Temple and Schur bounds for Fe₄ as a sulfide-bridged cubane

Sites 1, 2 are Fe²⁺ (s = 2); sites 3, 4 are Fe³⁺ (s = 5/2). H = Σ J Sᵢ·Sⱼ over 6 bonds (model values, cm⁻¹):
J = 200 on 1–3, 2–3, 2–4, 3–4
J = 150 on 1–4
J = 55 on 1–2
Bound E(S), the lowest energy of total spin S, and find the ground state's spin.

Bounds are rounded outwards (lower ones down, upper ones up), and the squared elements w and the terms of Schur's sum are rounded up. Errors and differences come from the printed numbers.

With S(…) summing spins, H is H₀ = 55 S₁·S₂ + 150 S(1,2)·S₄ + 200 S(1,2,4)·S₃ plus V = 50 S₂·S₄. If S(1,2) and S(1,2,4) have spins a and b, H₀ has Kambe's levels ε = −47.5 a(a+1) − 25 b(b+1) + 100 S(S+1) − 1861.25. Also 50 S₂·S₄ ≥ −50×2×(5/2 + 1) = −350.

By Weyl, a sector's nth level is at least its nth ε − 350; ρ is this bound for n = 2. Its first Kambe state has ⟨H⟩ = η ≥ E, where each bond of V adds J × projection factors × the dot product of the groups it joins. V's squared elements w to other states follow from 6j symbols, and only nonzero ones are listed. Temple gives E ≥ η − Σw/(ρ − η) if η < ρ. The Schur complement gives E ≥ L if L < ρ and Σ w/(ε − 350 − L) ≤ η − L.

S = 0, 5 multiplets: (a, b) = (4, 5/2) at ε = −3030, (3, 5/2) at −2650, (2, 5/2) at −2365, (1, 5/2) at −2175, …
  η = −3030 + 50×(1/2)×(−10) = −3280, and ρ = −3000.
  To (3, 5/2) at −2650: w = 50²×20/7 < 7143
  Temple: E ≥ −3280 − 7143/280 ≥ −3305.6.
  Schur: L = −3303.6 works, as 7143/303.6 ≤ 23.53 ≤ 23.6.

S = 1, 13 multiplets: (a, b) = (4, 7/2) at ε = −3005, (4, 5/2) at −2830, (4, 3/2) at −2705, (3, 7/2) at −2625, …
  η = −3005 + 50×(1/2)×(−13/2) = −3167.5, and ρ = −3180.
  To (3, 7/2) at −2625: w = 50²×495/112 < 11050
  Temple fails, as η ≥ ρ.
  Schur: L = −3213.8 works, as 11050/238.8 ≤ 46.28 ≤ 46.3.

S = 2, 18 multiplets: (a, b) = (4, 9/2) at ε = −2830, (4, 7/2) at −2605, (3, 9/2) at −2450, (4, 5/2) at −2430, …
  η = −2830 + 50×(1/2)×(−2) = −2880, and ρ = −2955.
  To (3, 9/2) at −2450: w = 50²×36/7 < 12858
  Temple fails, as η ≥ ρ.
  Schur: L = −2960.3 works, as 12858/160.3 ≤ 80.22 ≤ 80.3.

Diagonalization certifies −3295.0656 ≤ E(0) ≤ −3295.0655. Errors from that upper end, relative to η − E ≈ −3280 + 3295.0655 = 15.0655, with Schur and Ritz keeping the lowest Kambe states exactly:
  Weyl: ≥ −3380 (564%)
  Temple: ≥ −3305.6 (70%)
  1 state: ≥ −3303.6 (57%), ≤ −3280 (100%)
  2 states: ≥ −3295.35 (1.9%), ≤ −3294.44 (4.2%)
  3 states: ≥ −3295.0734 (0.052%), ≤ −3295.045 (0.14%)
Second-order perturbation theory, −3280 − 7143/380 ≈ −3298.8, is too low by 25% of η − E.

For other spins Weyl gives E(3) ≥ −2855 from (4, 11/2), E(4) ≥ −2380 from (4, 13/2), E(5) ≥ −1380 from (4, 13/2), and no less for the rest. So S = 0 is lowest, by between −3213.8 + 3295.0655 = 81.2655 and −3167.5 + 3295.0656 = 127.5656 cm⁻¹.